Lattice gas on the compressed body-centred tetragonal lattice, with a hard core, V₅ and V₆

The infinite compressed body-centred tetragonal lattice consists of the integer points (x, y, z) with all three coordinates even or all odd, with metric R² = 2x² + 2y² + z². Each site has an occupation n = 0 or 1, and H = Σ V nᵢnⱼ, counting each pair once, with couplings labelled by symmetry class. No two particles may form a pair of class 1, 2, 3 or 4.

class | R² | example | pairs per site
1 | 4 | (0,0,0) to (0,0,2) | 1
2 | 5 | (0,0,0) to (1,1,1) | 4
3 | 8 | (0,0,0) to (2,0,0) | 2
4 | 12 | (0,0,0) to (2,0,2) | 4
5 | 13 | (0,0,0) to (1,1,3) | 4
6 | 16 | (0,0,0) to (2,2,0), Δz = 0 | 2

Bound the least energy per site E₀ at each density θ from 0 to close packing, for (V₅, V₆) = (4, −1) and (20, 7).

With spatial averages θ = ⟨n⟩ and P = ⟨nᵢnⱼ⟩, the energy per site is E = 4V₅P₅ + 2V₆P₆. An inequality that holds in every state of a small cluster can be averaged over all the cluster's symmetry images. That makes it a linear constraint on these moments in any configuration, periodic or not. Below, a, b, c, … are the values on a cluster's sites, in order, and brackets give the classes of their pairs. Coexisting domains of two structures attain the chord between their points (θ, E). Kanamori's method proves a chord to be E₀ by writing E minus the chord as a sum of nonnegative terms.

For (4, −1), E = 16P₅ − 2P₆. A search of periodic cells suggests these structures, with moments (θ, P₅, P₆):
I: the empty lattice; (0, 0, 0); E = 0
II: particles only where 2x + 2y + z ≡ 0 mod 8 (8-site cell, space group I4/mmm); (1/8, 0, 1/8); E = −1/4
III: particles only where 3x + 3y + 2z ≡ 0 mod 12 (6-site cell, space group Cmmm); (1/6, 1/12, 1/6); E = 1

On the pair a (0,0,0), b (2,2,0) [in class 6], L₁ = ⟨a(1−b)⟩ = θ − P₆ ≥ 0.
Chord I–II is exact, as E + 2θ = 2L₁ + 16P₅ ≥ 0.
On the 8-site cluster a (1,−1,−1), b (1,1,−1), c (0,0,0), d (2,0,0), e (1,−1,1), f (1,1,1), g (0,0,2), k (2,0,2) [ab, ac, ad, ae, af, bc, bd, be, bf, cd, ce, cf, cg, ck, de, df, dg, dk, ef, eg, ek, fg, fk, gk excluded; ag, ak, bg, bk in class 5], the integer N = a+b+c+d+e+f+g+k has ⟨N⟩ = 8θ and ⟨N²⟩ = 8θ + 8P₅, so (N−1)(N−2) ≥ 0 gives L₂ = 1 − 8θ + 4P₅ ≥ 0.
Chord II–III is exact, as E − (30θ − 4) = 2L₁ + 4L₂ ≥ 0.
On (0,0,0), (2,0,0), (1,1,3) [ab excluded; ac, bc in 5], (a+b−c)(a+b−c−1) ≥ 0 gives L₃ = θ − 2P₅ ≥ 0.
Also 1/6 − θ = (1/6)L₂ + (1/3)L₃, so III is close-packed.

So at chemical potential μ the ground state has θ = 1/8 for −2 < μ < 30. A linear program at fixed θ also bounds E₀, starting from the range that the one-site moment leaves each term alone (Fréchet's inequalities). The table gives its bound at the θ of II and III as larger clusters are admitted, and the worst gap there, relative to |E| = 1 of III.

θ | 1/8 | 1/6 | gap
each term alone (Fréchet) | −1/4 | −1/3 | 133%
plus L on ≤ 3 sites | −1/4 | −1/3 | 133%
plus L on ≤ 8 sites | −1/4 | 1 | 0

For (20, 7), E = 80P₅ + 14P₆. The candidates are:
I: θ = 0, E = 0
IV: particles only at (0,0,0), with periods (0,0,4), (2,2,2), (2,−2,2) (8-site cell, space group I4/mmm); (1/8, 0, 0); E = 0
V: particles only where x − y − 4z ≡ 0 mod 12 (6-site cell, space group C2/m); (1/6, 1/12, 1/12); E = 47/6

Chord I–IV is exact, as E = 80P₅ + 14P₆ ≥ 0.
On a (1,1,−1), b (0,0,0), c (2,0,0), d (0,2,0), e (2,2,0), f (1,−1,1), g (−1,1,1), k (1,1,1), l (3,1,1), m (1,3,1), o (0,0,2), p (2,0,2), r (0,2,2), s (2,2,2), add these lines, whose means follow the arrows:
  −(b + c + d + e + f + g + l + m + o + p + r + s) − 2(a + k) → −16θ
  ao + ap + ar + as → 4P₅
  fg + fl + gm + lm → 4P₆
Over 64 allowed states the least sum is −2, so L₄ = 1 − 8θ + 2P₅ + 2P₆ ≥ 0.
Chord IV–V is exact, as E − (188θ − 47/2) = (33/2)L₂ + 7L₄ ≥ 0.
So θ = 1/8 for 0 < μ < 188. At θ = 1/6 the linear program's bound, with Fréchet's inequalities always kept, drops from 47/6 to 7/3 without L₂ and 20/3 without L₄. No other single L matters there.

The searches whose results were kept took 0.2 s, with candidate clusters and inequalities already listed.